Classical spins with Dzyaloshinskii–Moriya and single-ion terms on the square lattice, with J₁, D₁ and A

The infinite square lattice consists of the integer points (x, y), with metric R² = x² + y². Each site has a classical unit vector S in three dimensions, and each pair of class 1 has the energy J₁ S·S′ + D₁ n·(S×S′). For the separation (x, y) from S to S′, n is the shortest integer vector along (x, y, 0). Each site adds A S_z².

class | R² | example | pairs per site
1 | 1 | (0,0) to (1,0) | 2

Bound the ground-state energy per site, E₀, for (J₁, D₁, A) = (2, −6, −3), (−3, 1, 2), (1, −1, 3) and (−5, −5, −3).

Decimal bounds are rounded outwards (lower ones down, upper ones up). Gaps come from the printed bounds.

The Luttinger–Tisza method relaxes |S| = 1 on every site to ⟨|S|²⟩ = 1 on average. The energy is then a quadratic form in Fourier modes, so E₀ ≥ min λ(k), where λ is the lowest eigenvalue of Λ = ½ Σ M e^(ik·r), summed over the separations r, with M the matrix of a bond S·MS′ (and twice the single-ion matrix at r = 0). Here k·r = ux + vy. The nonzero upper entries are
Λ(x,x) = Λ(y,y) = J₁(cos u + cos v)
Λ(x,z) = −D₁ i sin v
Λ(y,z) = D₁ i sin u
Λ(z,z) = J₁(cos u + cos v) + A

Symmetric points of the zone, with some exact eigenvalues, are:
k₁ = (0°, 0°): 2J₁ (×2), 2J₁ + A
k₂ = (180°, 0°): 0 (×2), A
k₃ = (180°, 180°): −2J₁ (×2), A − 2J₁

For (2, −6, −3), the largest singular value of M is √40 in class 1, and the single-ion term is at least −3, so term by term E₀ ≥ −2·√40 − 3 ≥ −15.65.
In floating point, λ = 1, −3, −7 at the symmetric points. The least found is −11.0263, at k = (115.7°, 115.7°). A grid of N steps along each reciprocal period misses at most B(2π/N)²/8, where B sums bounds on Λ's second derivatives in those phases. With B = 16, the grids N = 8, 64, 8192 (refined only where needed, in interval arithmetic) have the least λ = −10.5131, −11.0178, −11.02628, and so prove E₀ ≥ −11.75, −11.038, −11.0263. The eigenvector there is elliptical, with axis ratio 0.82.
Coplanar spins, optimized in the 28-site cell with periods (1,1), (14,−14) (directions not listed), have energies per site, coupling by coupling, of (−1.72167, −7.58214, −1.65128) and E ≤ −10.9550. So −11.0263 ≤ E₀ ≤ −10.9550. Relative to the size of the upper bound, the gaps were 43% (terms) and 0.65% (Luttinger–Tisza).

For (−3, 1, 2), the largest singular value of M is √10 in class 1, and the single-ion term is at least 0, so term by term E₀ ≥ −2·√10 ≥ −6.33.
Here λ = −6, 0, 6 at the symmetric points. The least found is −6, at k₁. With B = 8, the grids N = 8, 64, 8192 each have the least λ = −6, and so prove E₀ ≥ −6.62, −6.0097, −6.0001.
Parallel spins along (1,0,0) have energies (−6, 0, 0) and E = −6. So −6.0001 ≤ E₀ ≤ −6. The gaps were 5.5% (terms) and 0.0017% (Luttinger–Tisza, all from the grid and rounding).

For (1, −1, 3), the largest singular value of M is √2 in class 1, and the single-ion term is at least 0, so term by term E₀ ≥ −2·√2 ≥ −2.83.
Here λ = 2, 0, −2 at the symmetric points. The least found is −2, at k₃. With B = 4, the grids N = 8, 64, 8192 each have the least λ = −2, and so prove E₀ ≥ −2.31, −2.0049, −2.0001.
Collinear spins with periods (1,1), (1,−1), pointing along [1,0,0] at (0,0); [−1,0,0] at (1,0), have energies (−2, 0, 0) and E = −2. So −2.0001 ≤ E₀ ≤ −2. The gaps were 42% (terms) and 0.0050% (Luttinger–Tisza, all from the grid and rounding).

For (−5, −5, −3), the largest singular value of M is √50 in class 1, and the single-ion term is at least −3, so term by term E₀ ≥ −2·√50 − 3 ≥ −17.15.
Here λ = −13, −3, 7 at the symmetric points. The least found is −14.0200, at k = (33.4°, 33.4°). With B = 20, the grids N = 8, 64, 8192 have the least λ = −13.8761, −14.0198, −14.01998, and so prove E₀ ≥ −15.5, −14.044, −14.0200. The eigenvector there is elliptical, with axis ratio 0.69.
Coplanar spins, optimized in the 11-site cell with periods (1,1), (−5,6) (directions not listed), have energies (−8.31269, −3.77620, −1.80008) and E ≤ −13.8889. So −14.0200 ≤ E₀ ≤ −13.8889. The gaps were 23% (terms) and 0.94% (Luttinger–Tisza).